An electron in an orthorhombic nanocrystal with 20 facets

In nm, the crystal is cut out by y ≤ 5, z ≤ 4, x + y ≤ 6, y + z ≤ 6 and x + y + z ≤ 9, with their images under all sign changes. Bound the lowest eigenvalue λ of the continuum −∇² with hard walls, and the confinement energy 38.1λ/m meV for an effective mass of m = 0.04 electron masses.

Bounds are rounded outwards (lower ones down, upper ones up). Gaps, percentages and energies in meV come from the printed bounds.

facet | copies | corners | area | distance from (0, 0, 0) | copies×area/distance
y = 5 | 2 | (−1, 5, −1), (−1, 5, 1), (1, 5, 1), (1, 5, −1) | 4 | 5 | 8/5
z = 4 | 2 | (−3, −2, 4), (3, −2, 4), (5, 0, 4), (3, 2, 4), (−3, 2, 4), (−5, 0, 4) | 32 | 4 | 16
x + y = 6 | 4 | (6, 0, −3), (3, 3, −3), (1, 5, −1), (1, 5, 1), (3, 3, 3), (6, 0, 3) | 26√2 | 3√2 | 104/3
y + z = 6 | 4 | (−1, 5, 1), (−3, 3, 3), (−3, 2, 4), (3, 2, 4), (3, 3, 3), (1, 5, 1) | 14√2 | 3√2 | 56/3
x + y + z = 9 | 8 | (6, 0, 3), (3, 3, 3), (3, 2, 4), (5, 0, 4) | 5√3/2 | 3√3 | 20/3

The volume is 40/3 + 256/3 + 208 + 112 + 60 = 1436/3, and a ball of that volume has a lower level (Faber–Krahn), so λ ≥ 0.4191. A trial state that is constant on scaled copies of the surface gives λ ≤ π²Σ(area/distance)/(3×volume) ≈ π²×77.600/(3×478.67), at most 0.5334.

The section at height z or −z has the area S = 70 for 0 ≤ z ≤ 1, 72 − 2z² for 1 ≤ z ≤ 3 and 144 − 36z + 2z² for 3 ≤ z ≤ 4. By Faber–Krahn in the plane it costs at least V = (2.4048255…)²π/S, so the lowest level of −f″ + Vf is a lower bound. With each slab's least V, integrate −f″ + Vf = 0.423f downwards from f(4) = 0:

down to z | largest S | V ≥ | −f′/f
3.75 | 37.13 | 0.489 | 4.01
3.5 | 42.50 | 0.427 | 2.00
3.25 | 48.13 | 0.377 | 1.33
3 | 54.00 | 0.336 | 0.979
2.75 | 56.88 | 0.319 | 0.765
2.5 | 59.50 | 0.305 | 0.617
2.25 | 61.88 | 0.293 | 0.506
2 | 64.00 | 0.283 | 0.418
1.75 | 65.88 | 0.275 | 0.345
1.5 | 67.50 | 0.269 | 0.282
1.25 | 68.88 | 0.263 | 0.226
1 | 70.00 | 0.259 | 0.175
0.75 | 70.00 | 0.259 | 0.128
0.5 | 70.00 | 0.259 | 0.084
0.25 | 70.00 | 0.259 | 0.042
0 | 70.00 | 0.259 | 0.00098

With no node and f still growing at the middle, λ ≥ 0.423. Among states even under x → −x, y → −y and z → −z, Liu's Crouzeix–Raviart bound (10301 faces) puts the first two levels above 0.435 and 1.16. Given the second, Lehmann–Goerisch turns each Ritz upper bound into a lower one, here with polynomials on 94 tetrahedra:

degree | functions | lower | upper | gap/upper | time
2 | 128 | 0.4548 | 0.4621 | 1.6% | 30 ms
3 | 427 | 0.45746 | 0.45779 | 0.072% | 60 ms
4 | 1008 | 0.457581 | 0.457647 | 0.014% | 0.1 s
6 | 3392 | 0.4576089 | 0.4576183 | 0.0021% | 1.0 s

With 0.4576089 ≤ λ ≤ 0.4576183, the energy is 435.872 to 435.882 meV, of which Faber–Krahn proves 92% and the slices 92%. The lowest level that is odd under x → −x lies in [0.85069, 0.85086], by the same method, so it is 374.40 to 374.58 meV higher. The lowest level that is odd under y → −y lies in [0.95926, 0.95951], by the same method, so it is 477.81 to 478.07 meV higher. The lowest level that is odd under z → −z lies in [0.96368, 0.96401], by the same method, so it is 482.02 to 482.35 meV higher.